Band minimum with Rashba spin–orbit coupling, in a centred rectangular lattice with plane group c2mm

A spin-½ particle in the infinite plane has H = p² + 0.3 p₁σy − 0.3 p₂σx + V, where p₁ and p₂ are the components of −i∇ along ∇x and across it (on the side of ∇y), and

V = −0.8 C₁ − 0.4 C₂ − 0.3 C₃
C₁ = cos x cos y
C₂ = cos 2x
C₃ = cos 2y

The coordinates are the phases bᵢ·r of the conventional cell's reciprocal basis, so ∇² = ∂x² + 1.5∂y², with energies in units of ħ²b₁²/2m. Reciprocal vectors G = (h, j) have integer entries with h + j even, and |G|² = h² + 1.5j². Bound its least energy E₁ over all Bloch vectors.

Bounds are rounded outwards (lower ones down, upper ones up), and squared distances are rounded up. Percentages come from the printed numbers.

Term by term, V ≥ v = −(0.8×1 + 0.4×1 + 0.3×1) = −1.5. First bound E₀, the least energy of p² + V, whose eigenfunction is positive and so fully symmetric.

function | t = p² | mean square
f₁ = 1 | 0 | 1
f₂ = cos x cos y | 2.5 | 1/4
f₃ = cos 2x | 4 | 1/2
f₄ = cos 2y | 6 | 1/2
f₅ = cos 2x cos 2y | 10 | 1/4
f₆ = cos 3x cos y | 10.5 | 1/4
f₇ = cos x cos 3y | 14.5 | 1/4

C₁f₁ = f₂
C₂f₁ = f₃
C₃f₁ = f₄
Vf₁ = −0.8 f₂ − 0.4 f₃ − 0.3 f₄
C₁f₂ = (1/4) f₁ + (1/4) f₃ + (1/4) f₄ + (1/4) f₅
C₂f₂ = (1/2) f₂ + (1/2) f₆
C₃f₂ = (1/2) f₂ + (1/2) f₇
Vf₂ = −0.2 f₁ − 0.35 f₂ − 0.2 f₃ − 0.2 f₄ − 0.2 f₅ − 0.2 f₆ − 0.15 f₇

Orthogonal to f₁ and f₂, p² + V ≥ t + v ≥ 4 − 1.5 = 2.5. So E = −0.129 is a lower bound if the Schur complement of p² + V − E on f₁ and f₂ is nonnegative. Each other function lowers that by at most the product of its couplings over t + v − E, which leaves [[a, b], [b, c]], with
a = 0.129 − 0.08/2.629 − 0.045/4.629 ≥ 0.0888
c = 0.56975 − 0.02/2.629 − 0.02/4.629 − 0.01/8.629 − 0.01/9.129 − 0.005625/13.129 ≥ 0.5551
|b| = |−0.2 − 0.04/2.629 − 0.03/4.629| ≤ 0.2217
As a > 0 and ac ≥ b², E₀ ≥ −0.129. From above, f₁ + u f₂ has energy (−0.4 u + 0.5375 u²)/(1 + 0.25 u²), and u = 0.36 gives E₀ ≤ −0.072. More functions give −0.11055 ≤ E₀ ≤ −0.11054.

Without V the least energy is min [p² − 0.3 |p|] = −0.0225, so E₁ ≥ −1.5225. Multiplying the minimizing spinor plane wave by that eigenfunction gives E₁ ≤ E₀ − 0.0225 ≤ −0.1330. Completing squares, H = (p₁ + 0.15σy)² + (p₂ − 0.15σx)² − 0.045 + V. A gauge field, even a matrix one, can't bring the kinetic energy below that of the spinor's modulus, so this diamagnetic inequality gives E₁ ≥ E₀ − 0.045 ≥ −0.1556. Or give a share s of p² to the spin terms and the rest to V, and add the two parts' least energies. These rows include the best of s = 0.1, 0.2, …, 0.9:

s | spin part ≥ | lattice part ≥ | E₁ ≥
0.1 | −0.2250 | −0.1251 | −0.3501
0.3 | −0.0750 | −0.1681 | −0.2431
0.5 | −0.0450 | −0.2488 | −0.2938

V's symmetries, with the spin turned to match, and time reversal leave 1/4 of the zone, a quadrilateral with corners Γ = (0, 0), (1, 0), (1, 1/6) and (0, 5/6). Keep 82 spinor waves, and use H ≥ p² − 0.3 |p| − 1.5 on the rest, with |p| ≥ |G| − max |k|, in a Schur complement at energy 1.1, to get a lower matrix. Cut the domain into cells, and let μ be the lower matrix's least eigenvalue at k, which is at most the lowest band there. For any point c, μ − |k − c|² is concave in k, so its least value at the corners bounds the whole cell. With rounded entries, eight triangles give E₁ ≥ −0.1620:

corners | μ there | c | squared distance to c | least difference
Γ, (1/4, 1/4), (0, 5/12) | −0.1149, −0.0813, −0.0216 | (0.04, 0.13) | 0.0270, 0.0657, 0.1249 | −0.1470
Γ, (1/2, 0), (1/2, 1/12) | −0.1149, −0.0263, −0.0200 | (0.16, 0.02) | 0.0262, 0.1162, 0.1217 | −0.1425
Γ, (1/2, 1/12), (1/2, 1/2) | −0.1149, −0.0200, 0.1915 | (0.13, 0.12) | 0.0385, 0.1390, 0.3535 | −0.1620
(0, 5/12), (1/2, 1/2), (0, 5/6) | −0.0216, 0.1915, 0.3686 | (0.05, 0.42) | 0.0026, 0.2121, 0.2588 | −0.0242
(1/4, 1/4), (1/2, 1/2), (0, 5/12) | −0.0813, 0.1915, −0.0216 | (0.2, 0.29) | 0.0049, 0.1562, 0.0641 | −0.0862
(1/2, 0), (1, 0), (1/2, 1/12) | −0.0263, 0.4143, −0.0200 | (0.5, 0.02) | 0.0006, 0.2506, 0.0061 | −0.0269
(1/2, 1/12), (1, 0), (1, 1/6) | −0.0200, 0.4143, 0.3686 | (1/2, 1/12) | 0, 0.2605, 0.2605 | −0.0200
(1/2, 1/12), (1, 1/6), (1/2, 1/2) | −0.0200, 0.3686, 0.1915 | (0.5, 0.12) | 0.0021, 0.2533, 0.2166 | −0.0251

Ritz's value at about (0.148, 0.004), found by the bisection below, gives E₁ ≤ −0.135292. The slack is the distance to the best upper bound, as a share of E₀ − E₁ ≈ 0.0248. Now bisect the worst cell repeatedly, each half keeping its parent's bound if that is better. Here the corner values and distances aren't rounded.

method | E₁ ≥ | slack | time
diamagnetic | −0.1556 | 82% | –
sharing, s = 0.3 | −0.2431 | 435% | –
two triangles | −0.2395 | 420% | 13 ms
eight triangles | −0.1556 | 82% | 79 ms
30 triangles | −0.13628 | 4.0% | 0.3 s
120 triangles | −0.135304 | 0.048% | 1.3 s

So −0.135304 ≤ E₁ ≤ −0.135292. At Γ the band is at least −0.1149, so the minimum isn't there. The spin terms gain between 1.09 and 1.11 times what they do without V. At other couplings:

spin–orbit terms times | E₀ − E₁ | without V | a near-best k
0.5 | [0.0061, 0.0062] | 0.0056 | (0.07, 0)
1 | [0.0247, 0.0248] | 0.0225 | (0.15, 0.004)
1.5 | [0.0559, 0.0560] | 0.0506 | (0.23, 0)